Nucleation of superconductivity in a film in a stepped magnetic field

The linearized Ginzburg–Landau operator H = −∂²/∂x² + (−i∂/∂y − A(x))² + V(x) acts in the continuum strip, with ∂ψ/∂x = 0 at x = 0 and ∂ψ/∂x = 0 at x = 2. The field B = A′ is 0 for 0 < x < 1.5 and 0.5 for 1.5 < x < 2, and A(0) = 0. V is 0.5 for 1.5 < x < 2, and otherwise 0. Enclose E, the bottom of the spectrum.

Bounds are rounded outwards (lower ones down, upper ones up), and the least values of G and the parabolas' minima are rounded down. Gaps come from the printed numbers.

Here A = 0 and ½x − 0.75 in turn. For ψ = e^(iky)f(x), the potential for f is (A − k)² + V, with lowest level E(k).

From above, take f = 63 + 4x − 4x² on 0 < x < 2.
x | ∫f² | ∫f′² | ∫Af² | ∫A²f²
0 to 1.5 | 59553/10 | 24 | 0 | 0
1.5 to 2 | 49913/30 | 152/3 | 48473/240 | 111371/3360
The best k is ⟨A⟩ ≈ 0.0265, with energy 0.0098 + 0.0044 − 0.0007 + 0.1092 (the last from V), so E ≤ 0.123.

At k = 0, for any continuous F, expanding ∫(f′ + Ff)² ≥ 0 bounds E(k) by the least of G = F′ − F² + A² + V.
x | F | G | least
0 to 0.25 | 0.12x | 0.12 − 0.0144x² | 0.119
0.25 to 0.5 | 0.12x | 0.12 − 0.0144x² | 0.116
0.5 to 0.75 | 0.12x | 0.12 − 0.0144x² | 0.111
0.75 to 1 | 0.12x | 0.12 − 0.0144x² | 0.105
1 to 1.25 | 0.12x | 0.12 − 0.0144x² | 0.097
1.25 to 1.5 | −0.05 + 0.16x | 0.1575 + 0.016x − 0.0256x² | 0.123
1.5 to 1.75 | 0.73 − 0.36x | 0.1696 − 0.2244x + 0.1204x² | 0.103
1.75 to 2 | 0.8 − 0.4x | 0.0225 − 0.11x + 0.09x² | 0.105
The boundary terms have the right sign, as F(0) = 0 ≥ 0 and F(2) = 0 ≤ 0, so E(0) ≥ 0.097, against an uncertified estimate of 0.118.

A ranges from 0 to 0.25, and beyond those k the potential only rises. In between, E(k) − k² is a minimum of functions linear in k, so it's concave and lies above its chords. Fine step potentials bound E(k) at each node:
k | E(k) ≥ | parabola below E back to the last node (rounded) | its minimum
0 | 0.118 | – | –
0.25 | 0.167 | k² − 0.0540k + 0.1180 | 0.117 at 0.03
The weakest stretch, 0 to 0.25, gives E ≥ 0.117.

Finite elements at k = 0.025 give E ≤ 0.117435. With each E(k) bounded to five places:
nodes | weakest k | lower | gap/max abs(B) | seconds
2 | 0.03 | 0.117407 | 5.6e-5 | 0.04
With 2 nodes, the parabolas stay above the unrounded upper bound outside [0, 0.25], so any minimizing k lies there.

At k = 0.025, ⟨x⟩ ≈ 0.93, ⟨(A − k)²⟩ ≈ 0.00354 and E″ ≈ 2.0, and the regions hold 0.7946 and 0.2054 of the state (uncertified).